Diffusion coefficient of an exclusion process with longer or concerted jumps

Each site of an infinite chain is empty (0) or holds a particle (1). Strings of adjacent sites change at these rates:
0100 ⇌ 0010: 2 both ways
1101 ⇌ 1011: 1 both ways
100 ⇌ 001: 2 both ways
1110 ⇌ 0111: 1 both ways
In equilibrium the sites are independent, and 0, 1 have probabilities 3/4, 1/4. Particles are conserved, so there is no gap: if nothing else is conserved, hydrodynamics predicts that a wave of small wave number k relaxes at the rate Dk². Bound the Green–Kubo coefficient D.

Bounds are rounded outwards (lower ones down, upper ones up). Percentages come from the printed bounds, and the one after “at least” is rounded down.

The density is 1/4, and the particle number's variance per site is χ = 3/16. By the Varadhan–Spohn formula, Dχ is the infimum of ΣPc(d + δG)². The sum is over the forward moves, of probability P, rate c and particle displacement d, and δG is the change in any weighted count G of local patterns. G = 0 gives Dχ ≤ (27/256)(2) + (3/256) + (9/64)(2)(4) + (3/256)(9) = 93/64, so D ≤ 31/4.

Upper bounds. Let N count a pattern, with * for any site. Scaling one count optimally removes b²/A, where b = ΣPc·d·δG and A = ΣPc·δG². For G = N(1*11) − N(11*1), the flux Pc, in units of 1/1048576, splits by (d, δG) as (1, 0): 196752, (1, 1): 31968, (1, 2): 4752, (2, −2): 648, (2, −1): 25056, (2, 0): 243504, (2, 1): 25056, (2, 2): 648, (3, −2): 243, (3, −1): 2484, (3, 0): 6834, (3, 1): 2484, (3, 2): 243. The distinct gains from a pattern of up to 4 sites that contains no 0, alone or less its mirror image:
G | b | A | D ≤
N(1*11) | 81/4096 | 0.05960 | 7.716
N(1*11) − N(11*1) | 81/2048 | 0.1079 | 7.673

Lower bounds. Take other reversible rates a, of either sign, on the same moves, such that forward minus backward rates in a window equal h(window less its last site) − h(window less its first). Then ΣPa·δG = 0 for every G, and Cauchy–Schwarz gives Dχ ≥ (ΣPad)²/Σ(Pa²/c).
With each rule padded to 4 sites (an odd extra site goes on the right), take a = 1 for 0100→0010, −1 for 1101→1011, 3 for 1000→0010, 3 for 1001→0011, 2 for 1110→0111. Then h = 4[*1*] − [*11] + 3[1**] + [1*1] − 4[11*] + 2[111], where brackets test a pattern. So Dχ ≥ (129/128)²/(381/512), and D ≥ 7.279.
With each rule padded to 6 sites (an odd extra site goes on the right), take a = 3 for 001000→000100, 2 for 001001→000101, 2 for 101000→100100, 1 for 101001→100101, −1 for 011010→010110, 1 for 111011→110111, 5 for 010000→000100, 5 for 010001→000101, 6 for 010010→000110, 6 for 010011→000111, 6 for 110000→100100, 6 for 110001→100101, 6 for 110010→100110, 6 for 110011→100111, 4 for 011100→001110, 3 for 011101→001111, 3 for 111100→101110, 2 for 111101→101111, and otherwise 0. Then h = 8[**1**] − [**1*1] − 2[**11*] + [**111] + 5[*1***] + [*1**1] + 2[*1*1*] − [*1*11] − 7[*11**] + 4[*111*] − [*1111] − [1*1**] + [1*1*1] + [1*11*] + [11***] − [11**1] − [11*1*] + [111*1] − [1111*]. So Dχ ≥ (489/256)²/(10653/4096), and D ≥ 7.482.

Optimizing over all patterns, or all such rates, within a window:
sites | independent choices of a | D ≥ | D ≤ | seconds
2 | – | – | 7.750 | <0.01
3 | – | – | 7.750 | <0.01
4 | 3 | 7.289 | 7.673 | 0.01
5 | – | – | 7.670 | 0.02
6 | 6 | 7.505 | 7.658 | 0.09
7 | – | – | 7.656 | 0.5
8 | 17 | 7.581 | 7.654 | 2
10 | 58 | 7.627 | – | 1

So 7.627 ≤ D ≤ 7.654, a width of 0.35% of the upper bound. The uncorrelated estimate G = 0 is too high by at least 1.2%. With the same rates at other densities (a on 8 sites, G on 7):
density | bound from G = 0 | D ≥ | D ≤
1/28 | 9.587 | 9.581 | 9.584
1/10 | 8.920 | 8.883 | 8.899
1/2 | 7.000 | 6.742 | 6.839
3/4 | 7.750 | 7.633 | 7.670